Three electrons in a double well, in one dimension

Three electrons (ħ = m = 1) move in the continuum on the whole line, in the potential v(x) = −5.5 exp(−(x + 1.5)²/0.5625) − 6 exp(−(x − 1.5)²/0.5625). They have the softened Coulomb repulsion w(r) = 1/√(r² + 1). E is the lowest doublet.

Bounds, including those on v and orbital energies, are rounded outwards (lower ones down, upper ones up). Gaps come from the printed numbers.

Cutting the line at ±5 with Neumann conditions can only lower E, and v ≥ −0.001 outside. With one, two or three electrons out there, their repulsion dropped and the rest bounded as below, the energy is at least −7.328 − 0.001 = −7.329, −4.027 − 2 × 0.001 = −4.029 or −3 × 0.001 = −0.003. So a lower bound for |x| < 5 holds on the whole line, up to −7.329.

Inside the cuts, orbitals 1 to 4 have energies of at least −4.027, −3.625, −0.978, −0.637. Dropping w gives E ≥ −2 × 4.027 − 3.625 = −11.679.

A preliminary trial state gives E ≤ −10.13. Bazley's inequality w ≥ P[P(w + c)⁻¹P]⁻¹P − c holds for any projection P and shift c > 0. If P keeps the orbital products with energy under the cutoff −10.13 + 3c, all others stay at or above −10.13, and a finite matrix gives the bound. Projected singly, the pairs in the orbitals (1,1,2), even or odd under exchange, would trade means for harmonic means:
pair | number | ⟨w⟩ | 1/⟨1/(w + 0.5)⟩ − 0.5
(1,1) even | 1 | 0.899 | 0.889
(1,2) odd | 1.5 | 0.326 − 0.001 ≈ 0.325 | 0.321
(1,2) even | 0.5 | 0.326 + 0.001 ≈ 0.327 | 0.322
First order is about −11.679 + 0.899 + 1.5 × 0.325 + 0.5 × 0.327 ≈ −10.129. The cutoff −8.63 keeps four doublets and gives −10.143. The best trial state's main configurations in the first eight orbitals have these uncertified weights.
orbitals | energy | in that matrix's lowest state | in the best trial state
(1,1,2) | −2 × 4.027 − 3.625 = −11.679 | 0.9992 | 0.9985
(1,1,4) | −2 × 4.027 − 0.637 = −8.691 | 0.0005 | 0.0005
(1,1,3) | −2 × 4.027 − 0.978 = −9.032 | 0.0003 | 0.0003
(1,2,3) | −4.027 − 3.625 − 0.978 = −8.630 | left out | 0.0003
all others | – | under 0.0005 | 0.0004

Rayleigh–Ritz with walls at ±5 gives upper bounds, and gaps are relative to w's effect, 1.55.
c | cutoff | Neumann states | lower | upper | gap | time
0.5 | −8.63 | 4 | −10.143 | −10.128 | 0.97% | 20 ms
1 | −7.13 | 18 | −10.1366 | −10.1303 | 0.41% | 30 ms
2 | −4.13 | 59 | −10.13238 | −10.13142 | 0.062% | 30 ms
3 | −1.13 | 161 | −10.13192 | −10.13164 | 0.018% | 40 ms
7 | 10.87 | 1098 | −10.1317263 | −10.1317174 | 0.00057% | 0.51 s
So −10.1317263 ≤ E ≤ −10.1317174. Removing electrons in turn (the least spin is lowest, by Lieb–Mattis) leaves two electrons in [−7.32727, −7.32726], costing 2.8044474 to 2.8044663, then one electron in [−4.02638, −4.02637], costing 3.30088 to 3.30090.

Other repulsions give:
w | E
0.1/√(r² + 1) | [−11.52206, −11.52205]
0.25/√(r² + 1) | [−11.28975, −11.28974]
0.5/√(r² + 1) | [−10.90310, −10.90307]
1.5/√(r² + 1) | [−9.36302, −9.36296]